Ground state of a quantum tree with three Dirichlet ends

The wires are AB, BD, DE, HJ, JK, JL, KM, BO, GO of length 1; BC, DF, DG, GH, HI, KO of length 3. On each, the Hamiltonian is −d²/dx². At an end marked O, ψ = 0. At the vertices A to M, ψ is continuous and its outgoing slopes add up to zero. Bound the lowest level λ₁.

Bounds are rounded outwards (lower ones down, upper ones up), and the tabulated energies are rounded up. Gaps come from the printed bounds.

The total length is 27, and cutting AB, BC, DE, DF, HI, JL or KM would isolate a part from O, so rearrangement onto an interval with one free end gives λ₁ ≥ π²/2916 ≥ 0.00338.

The torsion function w solves −w″ = 1. Its vertex values, named after the vertices, obey Σ(own − neighbour's)/ℓ = Σℓ/2, summed over a vertex's wires, of lengths ℓ:

2A − 2B = 1
−3A + 10B − C − 3D = 9
−2B + 2C = 9
−3B + 8D − 3E − F − G = 12
−2D + 2E = 1
−2D + 2F = 9
−2D + 10G − 2H = 21
−2G + 10H − 2I − 6J = 21
−2H + 2I = 9
−2H + 6J − 2K − 2L = 3
−6J + 14K − 6M = 15
−2J + 2L = 1
−2K + 2M = 1

So (A, B, C, D, E, F, G, H, I, J, K, L, M) = (1053, 1000, 1477, 1470, 1523, 1947, 972, 2277, 2754, 2182, 1875, 2235, 1928)/106.

wire | ℓ | w, with x from the first end | maximum | ∫w | ∫w²
AB | 1 | 1053/106 − x²/2 | 9.934 at A | 9.77 | 95.4
BC | 3 | 500/53 + 3x − x²/2 | 13.93 at C | 37.30 | 469.2
BD | 1 | 500/53 + 523x/106 − x²/2 | 13.87 at D | 11.73 | 139.3
DE | 1 | 735/53 + x − x²/2 | 14.37 at E | 14.20 | 201.7
DF | 3 | 735/53 + 3x − x²/2 | 18.37 at F | 50.60 | 859.0
DG | 3 | 735/53 − 7x/106 − x²/2 | 13.87 at D | 36.81 | 457.4
GH | 3 | 486/53 + 297x/53 − x²/2 | 21.48 at H | 48.23 | 813.5
HI | 3 | 2277/106 + 3x − x²/2 | 25.981 at I | 73.44 | 1803.4
HJ | 1 | 2277/106 − 21x/53 − x²/2 | 21.48 at H | 21.12 | 446.0
JK | 1 | 1091/53 − 127x/53 − x²/2 | 20.58 at J | 19.22 | 370.1
JL | 1 | 1091/53 + x − x²/2 | 21.08 at L | 20.92 | 437.6
KM | 1 | 1875/106 + x − x²/2 | 18.19 at M | 18.02 | 324.8
BO | 1 | 500/53 − 947x/106 − x²/2 | 9.434 at B | 4.80 | 30.5
GO | 1 | 486/53 − 919x/106 − x²/2 | 9.170 at G | 4.67 | 28.8
KO | 3 | 1875/106 − 233x/53 − x²/2 | 17.69 at K | 28.78 | 354.7

For a positive function, the least value of −w″/w is a lower bound (Barta), so λ₁ ≥ 1/max w ≥ 0.03848. As a trial state, w gives λ₁ ≤ ∫w/∫w² ≈ 399.6/6831, at most 0.05850.

Grounding one more vertex (ψ = 0 there) gives a lowest level of at most λ₂. The new torsion function peaks at 25.47 for A, 274/11 for B, 25.64 for C, 24 for D, 24.81 for E, 25.18 for F, 81/4 for G, 33/2 for H, 17.42 for I, 16.95 for J, 243/14 for K, 17.37 for L and 18.04 for M. With H grounded it has A = 9, B = 17/2, C = 13, D = 12, E = 25/2, F = 33/2, G = 9/2, I = 9/2, J = 17/5, K = 24/5, L = 39/10, M = 53/10 and peaks at F, so Barta gives λ₂ ≥ 0.0606.

With more digits, the energy of w is 399.613/6831.41 ≈ 0.058496, and its variance is 27/6831.41 − 0.058496² ≈ 0.0005305. Temple's bound is 0.058496 − 0.0005305/(0.0606 − 0.058496), which leaves nothing. Each further step solves −v″ = w and replaces w by v. The table gives its energy and variance, and Temple's bound both with λ₂ ≥ 0.0606 and with λ₂ ≥ 0.087, which an exact count of levels proves.

step | upper | variance | lower, with 0.0606 | with 0.087 | smaller gap/upper | time so far
1 | 0.05850 | 0.0005305 | no bound | 0.03988 | 32% | <1 ms
2 | 0.05562 | 5.463×10⁻⁵ | 0.04465 | 0.05387 | 3.1% | 2 ms
3 | 0.05465 | 2.041×10⁻⁵ | 0.05121 | 0.05401 | 1.2% | 4 ms
4 | 0.05427 | 8.0×10⁻⁶ | 0.05300 | 0.05402 | 0.46% | 7 ms

With the bound on λ₂ at 1.60 times the last energy, this converges slowly. On a wire of length ℓ, a solution of energy k² is fixed by its end values, which allows an exact count. The number of levels below k² is Σ⌊kℓ/π⌋ plus the number of negative Gaussian pivots of the vertex matrix with diagonal Σ cot kℓ and off-diagonals −1/sin kℓ.

Here every kℓ is below π, so only the pivots count.

k | pivots, A to M | count
0.2324 | 4.23, 9.41, 0.936, 8.28, 1.95, 0.559, 5.26, 6.15, 0.800, 8.10, 7.32, 1.16, 0.00083 | 0
0.2325 | 4.22, 9.40, 0.936, 8.28, 1.95, 0.558, 5.25, 6.15, 0.799, 8.09, 7.31, 1.16, −0.0024 | 1

The count alone gives 0.054009 ≤ λ₁ ≤ 0.054057. The iteration's best lower bound is sharper, so in all 0.05402 ≤ λ₁ ≤ 0.054057.